Whole electrons as constraints: hydrazine (H₂NNH₂) as the N1–N2 bond stretches, (6e, 6o)

The model geometry is C2, with these bond lengths in Å: N1–N2 1.40; N1–H1, N2–H3 1.02; N1–H2, N2–H4 1.01. Angles: H1–N1–N2 114°, H2–N1–N2 110°. Dihedrals: H1–N1–N2–H3 −32°, H2–N1–N2–H3 91°. From there N1–N2 is set to r = 1.4, 2.8, 3.5 and 4.5 Å, the pieces moving rigidly. At each point H is the Coulomb Hamiltonian of 6 electrons in the 6 active orbitals of a ¹A CASSCF/def2-SVP solution, with 6 inner orbitals (3 a, 3 b) kept full. This finite model is defined by its integrals in double precision, and its lower bounds say nothing about the continuum.

The active orbitals are rotated to diagonalize their Löwdin population on one side of the bond, A (N1, H1 and H2), assigned to A if that exceeds ½, and made natural within each side. At 4.5 Å, A has orbitals 1, 2 and 3 of these (C2 labels; each is a mixture of the two symmetries shown):
1 (a/b): σ(N1–H1); N1 2p 55%, H1 1s 38%
2 (a/b): N1 2p
3 (a/b): σ*(N1–H1); H1 1s 57%, N1 2p 27%
4 (a/b): σ(N2–H3); N2 2p 55%, H3 1s 38%
5 (a/b): N2 2p
6 (a/b): σ*(N2–H3); H3 1s 57%, N2 2p 27%

E(r) is H's lowest singlet eigenvalue, in millihartree (mEh) from −111.161 hartree, and the stretching energy is E(4.5 Å) − E(1.4 Å). Do the density-matrix lower bounds share out fractions of an electron, and what does it buy to forbid that?

Energy bounds are rounded outwards (lower ones down, upper ones up). The gaps and percentages that follow come from the printed numbers, and are rounded up where marked ≤.

⟨H⟩ is linear in the one- and two-electron density matrices (the moments), so its minimum under conditions that every state obeys is a lower bound, here certified in interval arithmetic. The minimizing moments are called the optimum. With annihilators a, occupations n = a†a and their total N, ⟨B†B⟩ ≥ 0 for any linear combination B of monomials aa (D), a†a† (Q) or a†a (G). For aaa (T1) or a†aa (T2), the three-electron terms cancel in ⟨B†B + BB†⟩ ≥ 0. The moments are spin-invariant, and obey the sum rules ⟨X(N − 6)⟩ = ⟨XS_z⟩ = 0 for X = 1 or a†a.

A count K, meaning a sum of occupations with integer coefficients, has integer eigenvalues, so ⟨(K − j)(K − j − 1)⟩ ≥ 0 for every whole j. This cut is linear in the moments. It says that if ⟨K⟩ has the fractional part f, then K's variance is at least f(1 − f), where G only asks for 0.

Full CI gives a numerically exact trial state Ψ, and a stretching energy of 96.547 mEh. Each lower bound below is followed by its gap to the trial energy, as a share of that. N_A counts the active electrons on A, and is listed by its mean and variance (rounded and uncertified).
r | E ≤ | N_A in Ψ | E ≥ by DQG | its N_A | E ≥ by DQG+T1+T2 | its N_A
1.4 Å | 0.455 | 3.000, 0.404 | −2.52 (3.1%) | 3.000, 0.402 | 0.370 (0.088%) | 3.000, 0.404
2.8 Å | 99.884 | 3.000, 0.011 | 96.71 (3.3%) | 3.000, 0.014 | 99.874 (0.010%) | 3.000, 0.012
3.5 Å | 97.648 | 3.000, 0.001 | 95.62 (2.1%) | 3.000, 0.002 | 97.646 (≤ 0.0021%) | 3.000, 0.001
4.5 Å | 97.002 | 3.000, 0.000 | 95.318 (1.7%) | 3.000, 0.001 | 97.001 (≤ 0.0011%) | 3.000, 0.000
At 4.5 Å neither optimum clearly breaks the cut for N_A, but other counts can still be too sharp.

At 4.5 Å, Ψ has the leading weights |210210⟩ 0.977, |012210⟩ 0.0097, |210012⟩ 0.0097, |111210⟩ 0.0017 (digits are occupations), and the mean occupations 1.98, 1.00, 0.02, 1.98, 1.00, 0.02. The DQG optimum has 1.98, 1.00, 0.02, 1.98, 1.00, 0.02. A search over coefficients 0 and ±1 now adds, at first one at a time, cuts that are violated by over 0.001 (n with no arrow counts both spins). Each line describes the optimum under the cuts above it, only the first few are shown, and a sum marked ≈ was taken before rounding. From DQG, each line's cut is the best of up to six tried.

From DQG, where E ≥ 95.318:
K = n₁↑ + n₃↑ + n₅↑ − n₄↑ − n₆↑ has the mean 0.5000 and the variance 0.2416, below 0.5000×0.5000 = 0.2500 (in Ψ, 0.5000 and 0.2523). Imposing ⟨K(K − 1)⟩ ≥ 0 gives E ≥ 95.719, with 24% of the gap closed.
K = n₁↓ + n₅↓ + n₆↓ − n₁↑ − n₆↑ has the mean 0.5000 and the variance 0.2463, below 0.5000×0.5000 = 0.2500 (in Ψ, 0.5000 and 0.2511). Imposing ⟨K(K − 1)⟩ ≥ 0 gives E ≥ 95.739, with 25% of the gap closed so far.

At 2.8 Å, the orbitals are 1 [σ(N1–H1), a/b], 2 [N1 2p, a/b], 3 [σ*(N1–H1), a/b], 4 [σ(N2–H3), a/b], 5 [N2 2p, a/b] and 6 [σ*(N2–H3), a/b], with the first 3 on A. Ψ has the leading weights |210210⟩ 0.966, |012210⟩ 0.0097, |210012⟩ 0.0097, |220200⟩ 0.0053, and the mean occupations 1.98, 1.00, 0.02, 1.98, 1.00, 0.02. The DQG optimum has 1.98, 1.00, 0.02, 1.98, 1.00, 0.02.

From DQG, where E ≥ 96.71:
K = n₁↑ + n₃↑ + n₅↑ − n₄↑ − n₆↑ has the mean 0.5001 and the variance 0.2486, below 0.5001×0.4999 = 0.2500 (in Ψ, 0.5001 and 0.2525). Imposing ⟨K(K − 1)⟩ ≥ 0 gives E ≥ 96.73, with 0.6% of the gap closed.

The lower bounds after up to 12 such cuts each, with the share of each gap that the cut for N_A alone closes, and that all of them close (– if the search found none violated by over 0.001 at the start, or there was no gap):
r | DQG and cuts | N_A alone | all cuts | DQG+T1+T2 and cuts | N_A alone | all cuts
1.4 Å | −2.52 (3.1%) | – | – | 0.370 (0.088%) | – | –
2.8 Å | 96.73 (3.3%) | – | 0.6% | 99.874 (0.010%) | – | –
3.5 Å | 95.830 (1.9%) | – | 10% | 97.646 (≤ 0.0021%) | – | –
4.5 Å | 95.739 (1.3%) | – | 25% | 97.001 (≤ 0.0011%) | – | –

At 4.5 Å, DQG with cuts (2.7 s, the whole search included) is still looser than DQG+T1+T2 without (1.7 s). In this orbital space the stretching energy is at least 95.318 − 0.455 = 94.863 mEh by DQG, and at least 97.001 − 0.455 = 96.546 by DQG+T1+T2.